Two-electron density-matrix bounds for CHSF, (8e, 7o)

The model geometry is planar Cs, with these bond lengths in Å: C–S 1.60; C–F 1.32; C–H 1.10. Angles: F–C–S 124°, H–C–S 126°. H is the Coulomb Hamiltonian of 8 electrons in the 7 natural orbitals of a ¹A′ CASSCF/cc-pVDZ solution, with 12 inner orbitals (11 a′, 1 a″) kept full. This finite model is defined by its integrals in double precision, and its lower bounds say nothing about the continuum.

Orbitals (Cs labels; main atomic weights):
1 (a″): F 2pπ
2 (a′): σ(C–H); H 1s 37%, C 2s 32%, C 2p 23%
3 (a′): σ(C–S); S 3p 45%, C 2p 40%
4 (a″): π(C–S); S 3p 61%, C 2p 38%
5 (a″): π*(C–S); C 2p 56%, S 3p 38%
6 (a′): σ*(C–S); S 3p 40%, C 2s 29%
7 (a′): σ*(C–H); H 1s 50%, C 2p 30%

The determinant Φ with occupations |2222000⟩ lies at −535.3883 hartree. E is H's lowest singlet eigenvalue, in millihartree (mEh) from there, and −E will be called the correlation energy. How closely does each positivity condition bound E, and what does it forbid?

Energy bounds are rounded outwards (lower ones down, upper ones up). The gaps and percentages that follow come from the printed numbers, and are rounded down where marked ≥.

⟨H⟩ is linear in the one- and two-electron density matrices (the moments), so its minimum under conditions that every state obeys is a lower bound, here certified in interval arithmetic. The minimizing moments are called the optimum. With annihilators a, occupations n = a†a and their total N, ⟨B†B⟩ ≥ 0 for any linear combination B of monomials aa (D), a†a† (Q) or a†a (G). For aaa (T1) or a†aa (T2), the three-electron terms cancel in ⟨B†B + BB†⟩ ≥ 0. The moments are spin-invariant, and obey the sum rules ⟨X(N − 8)⟩ = ⟨XS_z⟩ = 0 for X = 1 or a†a. So the 8 electrons form 10 singlet and 18 triplet pairs, and the 6 holes 6 and 9. The 353 distinct moments fill blocks of these sizes.
operators | A′ | A″
D, Q, spin 0 | 16 | 12
D, Q, spin 1 | 9 | 12
G, spin 0 | 25 | 24
G, spin 1 | 25 | 24
T1, spin 1/2 | 56 | 56
T1, spin 3/2 | 16 | 19
T2, spin 1/2 | 172 | 171
T2, spin 3/2 | 72 | 75

H couples Φ by V = 127 mEh to a function with occupations |2220200⟩ that lies Δ = 589 above it, so those two alone reach about Δ/2 − √(V² + Δ²/4) = −26. Full CI (254 ¹A′ functions) gives a state Ψ with the leading weights |2222000⟩ 0.939, |2220200⟩ 0.029, |2211110⟩ 0.011, |2022002⟩ 0.0040, |2202020⟩ 0.0032, |2112002⟩ 0.0021 and occupations 1.999, 1.979, 1.973, 1.924, 0.078, 0.026, 0.020. Ψ proves E ≤ −79.233 and is numerically exact, so a lower bound's gap to that is its own slack. Among cheaper upper bounds, CISD (49 functions) gives −75.5, CISDT (131 functions) gives −76.2 and CISDTQ (218 functions) gives −79.172.

In the ladder, Pauli caps each spin orbital at one electron. An eigenvalue is the least value of a condition's mean square over B with coefficients of norm 1, and the last column has those below −10⁻⁵ of the next two conditions, at each optimum.
conditions | E ≥ | gap | gap over −E | seconds | eigenvalues
D | −3800 | 3720.767 | 4696% | 0.04 | Q −3.0, G −12
D+Pauli | −2566 | 2486.767 | 3139% | 0.04 | Q −1.0, G −6.0
DQ | −322 | 242.767 | 306% | 0.05 | G −0.86, T1 −0.18
DG | −89.79 | 10.557 | 13% | 0.08 | Q −0.028, T1 −0.024
DQG | −85.73 | 6.497 | 8.2% | 0.1 | T1 −0.0057, T2 −0.0083
DQG+T1 | −80.654 | 1.421 | 1.8% | 0.2 | T2 −0.0011
DQG+T2 | −79.461 | 0.228 | 0.29% | 1.3 | T1 −0.00001
DQG+T1+T2 | −79.460 | 0.227 | 0.29% | 1.5 | –

D alone lets orbital 1 [F 2pπ] hold 3.95 electrons, and Pauli closes 33% of the D gap.

The D+Pauli optimum violates Q, for example on orbital 1 [F 2pπ]. For B = a†₁↑a†₁↓, B†B = (1−n₁↑)(1−n₁↓) = 1 − n₁↑ − n₁↓ + n₁↑n₁↓ has the rounded mean 0.000 in Ψ, but −0.990 in that optimum. In all, Q closes 90% of the D+Pauli gap. Imposing this inequality alone gives E ≥ −1954, or 27% of the gain from Q.

The DQ optimum violates G, for example on orbitals 2 [σ(C–H)], 3 [σ(C–S)], 6 [σ*(C–S)] and 7 [σ*(C–H)]. Take B₁ = a†₇↑a₂↑, B₂ = a†₇↓a₂↓, B₃ = a†₃↑a₆↑ and B₄ = a†₃↓a₆↓.
rounded mean of | Ψ | DQ
B₁†B₁ = n₂↑(1−n₇↑) = n₂↑ − n₂↑n₇↑ | 0.987 | 0.928
B₂†B₂ = n₂↓(1−n₇↓) = n₂↓ − n₂↓n₇↓ | 0.987 | 0.928
B₃†B₃ = (1−n₃↑)n₆↑ = n₆↑ − n₃↑n₆↑ | 0.010 | 0.074
B₄†B₄ = (1−n₃↓)n₆↓ = n₆↓ − n₃↓n₆↓ | 0.010 | 0.074
B₁†B₂ = a†₂↑a₇↑a†₇↓a₂↓ = −a†₂↑a†₇↓a₇↑a₂↓ | 0.000 | 0.000
B₁†B₃ = a†₂↑a₇↑a†₃↑a₆↑ = −a†₂↑a†₃↑a₇↑a₆↑ | −0.016 | −0.256
B₁†B₄ = a†₂↑a₇↑a†₃↓a₆↓ = −a†₂↑a†₃↓a₇↑a₆↓ | −0.002 | −0.208
B₂†B₃ = a†₂↓a₇↓a†₃↑a₆↑ = −a†₂↓a†₃↑a₇↓a₆↑ | −0.002 | −0.208
B₂†B₄ = a†₂↓a₇↓a†₃↓a₆↓ = −a†₂↓a†₃↓a₇↓a₆↓ | −0.016 | −0.256
B₃†B₄ = a†₆↑a₃↑a†₃↓a₆↓ = −a†₃↓a†₆↑a₆↓a₃↑ | 0.005 | 0.000
For B = B₁ + B₂ + 2B₃ + 2B₄, the last column gives ⟨B†B⟩ = 0.928 + 0.928 + 4×0.074 + 4×0.074 + 2×0.000 − 4×0.256 − 4×0.208 − 4×0.208 − 4×0.256 + 8×0.000 = −1.264, against 1.950 in Ψ. In all, G closes 97% of the DQ gap. Imposing this 4×4 block alone gives E ≥ −311, or 4.7% of the gain from G. All of G on these 4 orbitals gives E ≥ −249.9, or 31% of that gain.

The DG optimum violates Q, for example on orbitals 2 [σ(C–H)], 4 [π(C–S)] and 5 [π*(C–S)]. Take B₁ = a†₅↑a†₅↓, B₂ = a†₄↑a†₄↓ and B₃ = a†₂↑a†₂↓.
rounded mean of | Ψ | DG
B₁†B₁ = (1−n₅↑)(1−n₅↓) = 1 − n₅↑ − n₅↓ + n₅↑n₅↓ | 0.953 | 0.947
B₂†B₂ = (1−n₄↑)(1−n₄↓) = 1 − n₄↑ − n₄↓ + n₄↑n₄↓ | 0.030 | 0.034
B₃†B₃ = (1−n₂↑)(1−n₂↓) = 1 − n₂↑ − n₂↓ + n₂↑n₂↓ | 0.007 | 0.009
B₁†B₂ = a₅↓a₅↑a†₄↑a†₄↓ = a†₄↑a†₄↓a₅↓a₅↑ | −0.168 | −0.179
B₁†B₃ = a₅↓a₅↑a†₂↑a†₂↓ = a†₂↑a†₂↓a₅↓a₅↑ | −0.024 | −0.078
B₂†B₃ = a₄↓a₄↑a†₂↑a†₂↓ = a†₂↑a†₂↓a₄↓a₄↑ | 0.005 | 0.001
For B = B₁ + 3B₂ + 3B₃, the last column gives ⟨B†B⟩ = 0.947 + 9×0.034 + 9×0.009 − 6×0.179 − 6×0.078 + 18×0.001 = −0.190, against 0.224 in Ψ. In all, Q closes 38% of the DG gap. Imposing this 3×3 block alone gives E ≥ −89.52, or 6.7% of the gain from Q. All of Q on these 3 orbitals gives E ≥ −89.52, or 6.7% of that gain.

The DQG optimum violates T1, for example on orbitals 3 [σ(C–S)], 6 [σ*(C–S)] and 7 [σ*(C–H)]. For B = a₇↑a₆↑a₃↑ (braces are anticommutators), {B†, B} = n₃↑n₆↑n₇↑ + (1−n₃↑)(1−n₆↑)(1−n₇↑) = 1 − n₃↑ − n₆↑ − n₇↑ + n₃↑n₆↑ + n₃↑n₇↑ + n₆↑n₇↑ has the mean 0.0008 in Ψ, but −0.0016 in that optimum. In all, T1 closes 78% of the DQG gap. Imposing this inequality alone gives E ≥ −85.63, or 2.0% of the gain from T1. All of T1 on these 3 orbitals gives E ≥ −85.52, or 4.1% of that gain.

The DQG optimum violates T2, for example on orbitals 2 [σ(C–H)], 3 [σ(C–S)], 6 [σ*(C–S)] and 7 [σ*(C–H)]. Take B₁ = a†₂↓a₇↑a₃↑ and B₂ = a†₂↓a₆↑a₃↑.
rounded mean of | Ψ | DQG
{B₁†, B₁} = (1−n₂↓)n₃↑n₇↑ + n₂↓(1−n₃↑)(1−n₇↑) = n₂↓ − n₂↓n₃↑ − n₂↓n₇↑ + n₃↑n₇↑ | 0.0147 | 0.0121
{B₂†, B₂} = (1−n₂↓)n₃↑n₆↑ + n₂↓(1−n₃↑)(1−n₆↑) | 0.0036 | 0.0015
{B₁†, B₂} = [(1−n₂↓)n₃↑ − n₂↓(1−n₃↑)]a†₇↑a₆↑ = −(n₂↓ − n₃↑)a†₇↑a₆↑ | 0.0056 | 0.0063
In the last column the cross term's size exceeds the Cauchy–Schwarz limit √(0.0121×0.0015) = 0.0043. For B = B₁ − 2B₂, ⟨B†B + BB†⟩ = 0.0121 + 4×0.0015 − 4×0.0063 = −0.0071, against 0.0067 in Ψ. In all, T2 closes 96% of the DQG gap. Imposing this 2×2 block alone gives E ≥ −85.66, or 1.1% of the gain from T2. All of T2 on these 4 orbitals gives E ≥ −83.74, or 32% of that gain.

T2 closes 84% of the DQG+T1 gap. Its eigenvalue −0.0011 at that optimum belongs to B = 0.44 n₄↑a₅↑ − 0.33 a†₄↓a₅↓a₄↑ − 0.28 n₄↓a₄↑ + 0.25 n₅↓a₄↑ − 0.18 n₁↓a₅↑ + …

The optima's moments, here and above, are uncertified. In this selection, n with no arrow counts both spins, and S is an orbital's spin.
rounded mean of | Ψ | DQG+T1+T2 | DQG+T1 | DQG | DQ
n₁ | 1.999 | 1.999 | 1.999 | 1.999 | 1.998
n₂ | 1.979 | 1.979 | 1.979 | 1.976 | 1.857
n₃ | 1.973 | 1.973 | 1.971 | 1.971 | 1.851
n₄ | 1.924 | 1.924 | 1.923 | 1.916 | 1.847
n₅ | 0.078 | 0.078 | 0.080 | 0.086 | 0.155
n₆ | 0.026 | 0.026 | 0.027 | 0.029 | 0.149
n₇ | 0.020 | 0.020 | 0.021 | 0.023 | 0.143
a†₅↑a†₅↓a₄↓a₄↑ | −0.168 | −0.168 | −0.169 | −0.173 | −0.275
a†₇↑a†₇↓a₂↓a₂↑ | −0.064 | −0.065 | −0.064 | −0.069 | −0.113
a†₆↑a†₆↓a₃↓a₃↑ | −0.059 | −0.060 | −0.060 | −0.063 | −0.121
S₄·S₅ | −0.009 | −0.008 | −0.009 | −0.006 | −0.006
S₃·S₆ | −0.007 | −0.007 | −0.008 | −0.008 | 0.000

So −79.460 ≤ E ≤ −79.233. CISD provably holds at least 75.5/85.73 ≥ 88.0% of the correlation energy by DQG, and 75.5/79.460 ≥ 95.0% by DQG+T1+T2.